A band-filling lower bound for the Hubbard model on the dimerized chain at n = 1/4

Spin-½ electrons move on an infinite one-dimensional lattice with sites A and B in each cell. Each cell's bonds, with the far end's cell offset in brackets, are of two types:
  α (strong): A–B, with t = 1
  β (weak): B–A(1), with t = 0.7
Each site has two bonds.

  H = −Σ_bonds t T_ij + Σ_sites U d_i,

with T_ij = Σ_σ (c†_iσ c_jσ + h.c.), n_i = n_i↑ + n_i↓ and d_i = n_i↑ n_i↓. Here U = 2. There are n = 1/4 electrons per site, or 1/2 per cell, and e is the ground-state energy per site. How well does Pauli's principle for the Hubbard operators bound e?

Bounds are rounded outwards (lower ones down, upper ones up). Gaps come from the printed numbers.

All sites are equivalent, so a ground state averaged over lattice symmetries and spin rotations has ⟨n_iσ⟩ = 1/8. Split c_σ into ξ_σ = c_σ(1 − n_−σ) and η_σ = c_σ n_−σ. Their mean anticommutators are 7/8 and 1/8, with no cross term. On a site Σ_σ η†η = 2d and ξ†η = 0, so for any μ and λ, H − μN is a quadratic form in (ξ, η). Each level ε of the hopping matrix gives it the block [[ε − μ, ε − λ], [ε − λ, ε − μ + 1]]. Since 0 ≤ A†A ≤ {A, A†} for any sum A of these operators, the matching block of occupations lies between 0 and diag(7/8, 1/8). Its least energy f is the sum of the negative eigenvalues of that diagonal matrix times the form's block. They solve E² − τE + D = 0, with τ the product's trace and D its determinant. With both spins,
  e ≥ 0.25μ + 2 avg f(ε),
where avg is the mean over the levels.

At wave number k the levels solve ε² − 1.49 − 1.4 cos k = 0. Let w sum the products of t over the walks of j steps from A to each site. By j:
    1: 1 on B; 0.7 on B(−1). Σw² = 1.49.
    2: 1.49 on A; 0.7 on A(−1), A(1). Σw² = 3.2001.
    3: 1.98 on B; 1.743 on B(−1); 0.7 on B(1); 0.49 on B(−2). Σw² = 7.688549.
    4: 3.2001 on A; 2.086 on A(−1), A(1); 0.49 on A(−2), A(2). Σw² ≈ 19.424.
    5: 4.6603 on B; 4.32607 on B(−1); 2.429 on B(1); 1.9502 on B(−2); 0.49 on B(2); 0.343 on B(−3). Σw² ≈ 50.494.
The moment M_j = avg ε^j is (−1)^j w at the start, and M_2j = Σw². So M_2 = 1.49, M_4 = 3.2001, M_6 = 7.688549 and M_8 ≈ 19.424, and odd ones vanish. Numbers marked ≈ are rounded from exact fractions, which the later steps use.

A site's |t| add up to 1.7, so x = ε/1.7 lies in [−1, 1], and any polynomial p(x) ≤ f there gives a bound. It suffices that p ≤ 0, p ≤ τ and p² − τp + D ≥ 0, which exact root isolation confirms. The mean of x^j is M_j/1.7^j.
  μ = −1.7, λ = −1.7: τ = ε + 1.825, D = 0.109375ε + 119/640, p = −0.001, and −0.425 + 2(−0.001) gives e ≥ −0.4270.
For this choice, no root is negative for any |ε| ≤ 1.7, so f vanishes throughout.

Upper bounds come from trial states. Uncorrelated sites, filled at random so as to minimize just the on-site terms, have energy 0. A Hartree–Fock state in a quadrupled cell (local spins up to 0.11, hardly any net spin) gives e ≤ −0.3873. Matrix-product states of bond dimension 16, 40 and 100 give e ≤ −0.3974, −0.3978 and −0.3979. A gap is the distance from a lower bound to −0.3979, relative to the energy 0.3979 gained over the uncorrelated sites.

Higher degrees use longer walks:
highest degree allowed | μ | λ | lower bound | gap | seconds
2 | −1.7 | −1.7 | −0.4270 | 7.3% | 0.3
4 | −1.7 | −1.7 | −0.4270 | 7.3% | 0.2
6 | −1.7 | −1.7 | −0.4270 | 7.3% | 0.3
8 | −1.54 | −1.67 | −0.4174 | 4.9% | 0.3
12 | −1.58 | −1.66 | −0.4148 | 4.2% | 0.4
16 | −1.55 | −1.65 | −0.4133 | 3.9% | 0.5
24 | −1.55 | −1.64 | −0.4125 | 3.7% | 1

Bounding the two parts of H separately gives −0.4156 for the free band (at degree 24) and 0 for the on-site term, a gap of 4.4%. With λ = μ, so that no multiple of ξ†η = 0 is added to H − μ Σ c†c, degree 24 gives −0.4138 in place of −0.4125.

Anderson's bound instead spreads one cell of H − μN over equivalent terms of an operator h on the sites A0 B0 A1 B1 A2 B2, numbered from 1, and takes its lowest level over all particle numbers. Sites are named by position, so B1 is site B of cell 1. The best weights, at μ = −1.5, round to
  h = −0.46(T_12 + T_56)/2 − 0.54 T_34 − 0.7(T_23 + T_45)/2 + 0.43(d_1 + d_6)/2 + 1.43(d_2 + d_5)/2 + 2.14(d_3 + d_4)/2 + 0.4(n_1 + n_6)/2 + 1.02(n_2 + n_5)/2 + 1.58(n_3 + n_4)/2.
With 0, 1, 2, … electrons the lowest levels are about 0.00, −0.070, −0.068, 0.04, 0.21, 0.56, 1.01, 1.74, 2.60, 3.91, 5.34, 7.50, 10.00. The proved minimum gives e ≥ [−0.0696 − 1.5 × 0.5]/2 = −0.4098. A separate certificate, not shown, has less rounded coefficients, and its own minimum over all particle numbers gives −0.4096.
Below, U varies, and new upper bounds are from mean-field states.
U | separate parts | degree 24 | cluster | upper bound
0.5 | −0.4156 | −0.4128 | −0.4192 | −0.4066
1 | −0.4156 | −0.4126 | −0.4150 | −0.3988
2 | −0.4156 | −0.4125 | −0.4096 | −0.3979
4 | −0.4156 | −0.4125 | −0.4042 | −0.3840
8 | −0.4156 | −0.4124 | −0.4002 | −0.3840
The cluster beats the degree-24 bound at U = 2, 4 and 8.

Result: −0.4096 ≤ e ≤ −0.3979, a gap of 2.9%. The lower bound comes from the separate certificate for the cluster. The best mean-field energy found, −0.3873, is too high by 0.0106 to 0.0223.